21 free fermions in a dodecomino

A · · · ·
B C D E F
G H I · ·
J K L · ·

A to L are unit squares. Spinless fermions fill the lowest 21 levels λₙ of the continuum −∇² in their union, which has hard walls. Bound each level and the total energy. Do these levels obey Pólya's conjecture?

Bounds are rounded outwards (lower ones down, upper ones up), and the levels' ratios to Pólya's bound are rounded down. Gaps and percentages come from the printed bounds.

With area 12, the Li–Yau bound on the sum is 2π×21²/12 ≥ 230.9. Cutting the region into rectangles, and freeing each side that isn't entirely wall, lowers every level. A rectangle's levels are π² times the sum of (half-waves/length)² along x and y:

piece | size | hard on | levels/π²
AB | 1×2 | left, top | (1/2)² + (1/4)² = 5/16; (1/2)² + (3/4)² = 13/16; (1/2)² + (5/4)² = 29/16; (3/2)² + (1/4)² = 37/16; too high: (3/2)² + (3/4)² = 45/16
CD | 2×1 | top | 0 + (1/2)² = 1/4; (1/2)² + (1/2)² = 1/2; 1 + (1/2)² = 5/4; 0 + (3/2)² = 9/4; (1/2)² + (3/2)² = 5/2; (3/2)² + (1/2)² = 5/2; too high: 1 + (3/2)² = 13/4
EF | 2×1 | right, bottom, top | (1/4)² + 1 = 17/16; (3/4)² + 1 = 25/16; too high: (5/4)² + 1 = 41/16
GHIJKL | 3×2 | left, right, bottom | (1/3)² + (1/4)² = 25/144; (2/3)² + (1/4)² = 73/144; (1/3)² + (3/4)² = 97/144; (2/3)² + (3/4)² = 145/144; 1 + (1/4)² = 17/16; 1 + (3/4)² = 25/16; (1/3)² + (5/4)² = 241/144; (4/3)² + (1/4)² = 265/144; (2/3)² + (5/4)² = 289/144; (4/3)² + (3/4)² = 337/144; too high: 1 + (5/4)² = 41/16

Hard partitions raise every level:

piece | size | levels/π²
A | 1×1 | 1 + 1 = 2; too high: 1 + 2² = 5
BCDGHIJKL | 3×3 | (1/3)² + (1/3)² = 2/9; (1/3)² + (2/3)² = 5/9; (2/3)² + (1/3)² = 5/9; (2/3)² + (2/3)² = 8/9; (1/3)² + 1 = 10/9; 1 + (1/3)² = 10/9; (2/3)² + 1 = 13/9; 1 + (2/3)² = 13/9; (1/3)² + (4/3)² = 17/9; (4/3)² + (1/3)² = 17/9; 1 + 1 = 2; (2/3)² + (4/3)² = 20/9; (4/3)² + (2/3)² = 20/9; 1 + (4/3)² = 25/9; (4/3)² + 1 = 25/9; (1/3)² + (5/3)² = 26/9; (5/3)² + (1/3)² = 26/9; (2/3)² + (5/3)² = 29/9; (5/3)² + (2/3)² = 29/9; too high: (4/3)² + (4/3)² = 32/9
EF | 2×1 | (1/2)² + 1 = 5/4; 1 + 1 = 2; too high: (3/2)² + 1 = 13/4

Crouzeix–Raviart levels μₙ on triangles of diameter at most h give 1/λₙ ≤ 1/μₙ + (0.1893h)² (Liu). This proves λ₂₃ ≥ 31.1, which lets the Lehmann–Goerisch method turn 22 piecewise polynomial Ritz functions into lower bounds. Level by level, there are four lower bounds and two upper ones:

n | ≥ cut | ≥ enclosing 5×4 box | ≥ Liu | ≥ Lehmann | ≤ Ritz | ≤ partitioned
1 | 1.71 | 1.01 | 2.14 | 2.14966 | 2.14967 | 2.20
2 | 2.46 | 2.19 | 5.27 | 5.29686 | 5.29688 | 5.49
3 | 3.08 | 2.86 | 5.29 | 5.31111 | 5.31112 | 5.49
4 | 4.93 | 4.04 | 8.07 | 8.11739 | 8.11740 | 8.78
5 | 5.00 | 4.16 | 9.76 | 9.82861 | 9.82864 | 10.97
6 | 6.64 | 5.94 | 10.77 | 10.82918 | 10.82920 | 10.97
7 | 8.01 | 6.02 | 11.45 | 11.51565 | 11.51567 | 12.34
8 | 9.93 | 6.93 | 12.47 | 12.55031 | 12.55033 | 14.26
9 | 10.48 | 7.13 | 13.35 | 13.42715 | 13.42717 | 14.26
10 | 10.48 | 8.78 | 15.44 | 15.53423 | 15.53425 | 18.65
11 | 12.33 | 9.10 | 16.20 | 16.30904 | 16.30907 | 18.65
12 | 15.42 | 10.26 | 18.50 | 18.66601 | 18.66604 | 19.74
13 | 15.42 | 10.48 | 18.57 | 18.73464 | 18.73466 | 19.74
14 | 16.51 | 11.44 | 19.60 | 19.73920 | 19.73921 | 19.74
15 | 17.88 | 11.86 | 21.06 | 21.24117 | 21.24121 | 21.94
16 | 18.16 | 12.33 | 21.40 | 21.60621 | 21.60636 | 21.94
17 | 19.80 | 13.42 | 24.63 | 24.85802 | 24.85833 | 27.42
18 | 22.20 | 14.82 | 25.74 | 25.99792 | 25.99842 | 27.42
19 | 22.82 | 15.42 | 27.36 | 27.71263 | 27.71348 | 28.52
20 | 23.09 | 15.81 | 27.73 | 28.08867 | 28.08948 | 28.52
21 | 24.67 | 16.18 | 28.66 | 29.01479 | 29.01636 | 31.81

Below, bracketing sums the cut and partitioned columns, and the finer Liu row and the last row sum theirs. The other rows are separate runs. Rows with a polynomial degree use Lehmann–Goerisch and Ritz, on meshes that are plain or graded towards the re-entrant corners. Liu's totals are compared with the last upper bound.

method | size | total ≥ | total ≤ | gap/upper | time
bracketing | 4 and 3 pieces | 271 | 369 | 27% | –
Liu, h = 0.35 | 540 edges | 305.7 | – | 12% | 90 ms
Liu, h = 0.088 | 9072 edges | 343.4 | – | 0.90% | 2.0 s
degree 2 | 157 functions | no bound, as Ritz value 22 is 32.06 | 360.7 | – | 10 ms
degree 3 | 379 functions | 340.3 | 347.4 | 2.0% | 50 ms
degree 3, graded | 583 functions | 342.5 | 347.1 | 1.3% | 80 ms
degree 5, graded | 2271 functions | 346.5284 | 346.5330 | 0.0013% | 0.3 s

Pólya's λₙ ≥ 4πn/12 holds for all 21: in order, the levels are at least 2.05, 2.52, 1.69, 1.93, 1.87, 1.72, 1.57, 1.49, 1.42, 1.48, 1.41, 1.48, 1.37, 1.34, 1.35, 1.28, 1.39, 1.37, 1.39, 1.34, 1.31 times as high. Summed, it would give 241.9, or 70% of the last upper bound.